A stack of three layers of electrons and holes

Fermions with the Coulomb interaction fill parallel planes, each with density 1/(πr_s²) and a neutralizing background in that plane, with no tunnelling. In Hartree units, we bound the ground-state energy per particle, ε, for d = 1, 2 and 4.

Layer | Height z | Charge | r_s | Flavours | Principal masses
1 | 0 | −1 | 2 | 2 | 1, 9
2 | d | 1 | 1.5 | 2 | 1
3 | 2d | 1 | 3 | 2 | 0.5, 2

Bounds on ε are rounded outwards (lower ones down, upper ones up). Gaps and the trial's gain come from the printed numbers.

A layer with ν flavours has kinetic energy at least t = 1/(ν m r_s²), and its Fermi sea has the exchange energy −8/(3π√ν r_s), with m the masses' geometric mean and exchange reduced by the ellipse. From above, each layer is independently a sea, a polarized sea or a crystal (a polarized determinant of Gaussians on a triangular lattice). Let x be its share of the particles.

Layer | Share x | t | Exchange | Best state | Kinetic | Potential
1 | 9/29 | 0.0417 | −0.279 | polarized | 0.0833 | −0.3945
2 | 16/29 | 0.2222 | −0.400 | sea | 0.2222 | −0.4001
3 | 4/29 | 0.0556 | −0.194 | polarized | 0.1111 | −0.2747
So Σxt = 0.1432 and ε ≤ −0.217.

From below (Onsager, Lieb–Narnhofer), smear each charge of layer i, and its background, over a ball of radius Rᵢ, and let zᵢⱼ be the layers' distances. By Newton's theorem that can only lower repulsion, and leaves attraction alone if Rᵢ + Rⱼ ≤ zᵢⱼ. The smeared energy is positive, once the self-energies 3x/(5R) are added. A sheet's potential is −2πn|z|, so unsmearing the backgrounds costs xᵢ⟨|zᵢⱼ + h − h′| − zᵢⱼ⟩/r_s,j² for each ordered pair of layers, h and h′ being heights in their balls. Within a layer that's 18xR/(35r_s²). For hollow shells 3/5 and 18/35 become 1/2 and 2/3.

d = 1 | 1 | 2 | 3
R | 0.44 | 0.56 | 1.56
R/r_s | 0.22 | 0.37 | 0.52
self-energy | 0.4232 | 0.5911 | 0.0531
own background | 0.0176 | 0.0706 | 0.0123
Opposite charges about touch for 1–2 (0.44 + 0.56 ≤ 1) and 1–3 (0.44 + 1.56 ≤ 2). The overlap 2–3 (0.56 + 1.56 > 1) costs 0.0062. So ε ≥ 0.1432 − 1.0674 − 0.1005 − 0.0062, which certifies −1.031.

d = 2 | 1 | 2 | 3
R | 0.95 | 1.05 | 2.35
R/r_s | 0.48 | 0.70 | 0.78
self-energy | 0.1960 | 0.3153 | 0.0352
own background | 0.0379 | 0.1324 | 0.0185
Opposite charges about touch for 1–2 (0.95 + 1.05 ≤ 2). The overlap 2–3 (1.05 + 2.35 > 2) costs 0.0028. So ε ≥ 0.1432 − 0.5465 − 0.1888 − 0.0028, which certifies −0.595.

d = 4 | 1 | 2 | 3
R | 2.16 | 1.62 | 3.18
R/r_s | 1.1 | 1.1 | 1.1
self-energy | 0.0862 | 0.2043 | 0.0260
own background | 0.0862 | 0.2043 | 0.0251
The overlap 2–3 costs less than 0.0001. So ε ≥ 0.1432 − 0.3165 − 0.3156 − 0.0001, which certifies −0.489.

ε ≥ | d = 1 | d = 2 | d = 4
equal shells | −0.970 (R = 0.5) | −0.583 (R = 1) | −0.529 (R = 1.49)
unequal shells | −0.892 | −0.563 | −0.514
unequal balls | −1.031 | −0.595 | −0.489
best gap/0.360, the trial's gain over Σxt | 188% | 96% | 76%